Is there a gap in a qubit chain with the moves 0110 ↔ 1001 ↔ 1100 and 0111 ↔ 1110?

Each site of an infinite chain has the states |0⟩, |1⟩, and H = Σhᵢ, where hᵢ acts on 4 consecutive sites as P₁ + P₂ + (1/2)P₃, with orthogonal projectors on
P₁: 3|0110⟩ − 2|1001⟩ + 2|1100⟩
P₂: |0111⟩ − |1110⟩
P₃: the span of |0100⟩, |1000⟩, |1101⟩
Bound Δ, the infimum of the positive spectrum over all finite defects and domain walls between zero-energy states.

All bounds are rounded outwards (lower ones down, upper ones up). The percentage width comes from the printed bounds, as does the percentage after “at least”, which is rounded down.

The moves conserve the count N(1). Up to period 3, the repeating patterns on which no term acts are 0, 1 and 01.

Upper bounds. H maps a finite defect in such patterns only to other shapes and positions of it, and any positive level among these is at least Δ (z is the Bloch phase per step, tried at ±1). A search of hundreds of defects for low levels gave these examples:
- …000 1 000… cannot move. On it H = 1.
- …000 11 000… and …000 1001 000… form a closed class, which travels in steps of 1. On it 34H = [[43+12z+12z⁻¹,−12−8z⁻¹], [−12−8z,59]]. At z = −1 the lowest level is (39 − 4√26)/34 ≤ 0.5472.
- …111 0 111… only hops, in steps of 3. On it 2H = 3 − z − z⁻¹. At z = 1 this is 1/2.
- …0101 10 0101… reaches more than 1000 shapes. Keeping 3, 10, 40, 200, 1000 of them, always adding the narrowest neighbour (widths up to 4, 6, 8, 10, 13), and minimizing ⟨H²⟩/⟨H⟩, which ignores zero modes, gives Δ ≤ 0.277, 0.268, 0.265, 0.265, 0.265, the last at z = 1.

On 5 sites, h₁+h₂ splits the strings on which it acts into connected classes. Those with the lowest nonzero levels are:
00110 01001 01100 10010 11000: [[18,−12,12,0,0], [−12,25,−8,0,0], [12,−8,26,−12,12], [0,0,−12,8,−8], [0,0,12,−8,25]]/34, characteristic polynomial x(34x² − 39x + 7)(34x² − 63x + 19), eigenvalues 0, (39 − √569)/68, (63 − √1385)/68, (39 + √569)/68, (63 + √1385)/68
00111 01101 01110 10011 10110 11001 11100: [[17,0,−17,0,0,0,0], [0,35,0,−12,0,12,0], [−17,0,34,0,0,0,−17], [0,−12,0,8,0,−8,0], [0,0,0,0,18,−12,12], [0,12,0,−8,−12,16,−8], [0,0,−17,0,12,−8,25]]/34, characteristic polynomial x²(2312x⁵ − 10404x⁴ + 16906x³ − 11903x² + 3401x − 296), eigenvalues 0 (×2), 0.152, 0.398, 0.943, 1.37, …
01111 11101: [[1,−1], [−1,2]]/2, characteristic polynomial 4x² − 6x + 1, eigenvalues (3 − √5)/4, (3 + √5)/4

On 7 sites, h₁+h₂+h₃+h₄ has these classes:
0000100 (and 9 more with this spectrum): 1/2
the 9 strings connected to 0000110: eigenvalues 0.145, 0.359, 1/2, 0.642, …
the 26 strings connected to 0000111: eigenvalues 0.0376, 0.0645, 0.185, 0.288, …
0001000 (and 10 more with this spectrum): 1
the 32 strings connected to 0001111: eigenvalues 0.0435, 0.0944, 0.106, 0.174, …
the 14 strings connected to 0011111: eigenvalues (2 − √3)/2, 0.217, 0.237, 1/2, …
0101111 0111101 1110101: [[1,−1,0], [−1,3,−1], [0,−1,2]]/2, characteristic polynomial 8x³ − 24x² + 18x − 3, eigenvalues 0.234, 0.826, 1.94
0111111 1110111 1111110: [[1,−1,0], [−1,3,−1], [0,−1,1]]/2, characteristic polynomial (2x − 1)(4x² − 8x + 1), eigenvalues (2 − √3)/2, 1/2, (2 + √3)/2
1010111 1011110 1111010: [[1,−1,0], [−1,2,−1], [0,−1,2]]/2, characteristic polynomial 8x³ − 20x² + 12x − 1, eigenvalues 0.0990, 0.777, 1.62
1011111 1111011: [[1,−1], [−1,2]]/2, characteristic polynomial 4x² − 6x + 1, eigenvalues (3 − √5)/4, (3 + √5)/4
1101000: 3/2
1101111 1111101: [[2,−1], [−1,2]]/2, eigenvalues 1/2, 3/2

Lower bounds. Let εₘ be the least nonzero level of m consecutive terms with open ends. Terms more than 3 apart commute, so their products are ≥ 0, and ‖h‖ ≤ 1. Squaring the block and adding its translates, as Knabe did, then gives Δ ≥ (mεₘ − 3²)/(m − 3), which no length below makes positive. More flexibly, a semidefinite program makes Σᵢⱼhᵢhⱼ/(m − |i − j|) − γΣhᵢ/m + Y⊗1 − 1⊗Y ≥ 0 on the block, where Y acts on the excited states of m − 1 terms, within each class of strings that they connect. Over all translates Y cancels and only distant products are missing, so H² ≥ γH and Δ ≥ γ.
m | largest matrix | εₘ ≥ | in the class of | unknowns in Y | γ | seconds
4 | 32 | 0.0376 | 0000111 | 230 | fails (≈ −0.35) | 0.08
5 | 63 | 0.0369 | 00001111 | 1075 | 0.226 | 0.7
6 | 122 | 0.0422 | 000001111 | – | not run | 0.04
7 | 242 | 0.0421 | 0000011111 | – | not run | 0.1

What mattered at m = 5. Each version of that inequality is limited by a worst block state (uncertified), whose products at distance 0, 1, … add up to about the best γ, in units of its energy. With Y = 0 it has ≈0, 31, 12, ≈0, 57% of its energy on successive terms, whereas Y forces equal shares.
version | % of its energy in the leading parts of h | products by distance | γ
Y = 0 | P₂: 88, P₃: 12 | 0.939, 0.243, −0.440, −1.047, ≈0 | none
no products beyond distance 3 | P₃: 73, P₂: 27 | 0.633, −0.180, −0.625, −0.180 | none
full | P₂: 60, P₃: 37, P₁: 3 | 0.814, −0.489, 0.017, −0.129, 0.013 | 0.226

So 0.226 ≤ Δ ≤ 0.265, a width of 15% of the upper bound. The level ε₇ ≤ 0.0422, with 14, 30, 35, 15, 3, 3, <1% of its energy on successive terms, lies at least 81% below Δ: the ends put it inside the bulk gap.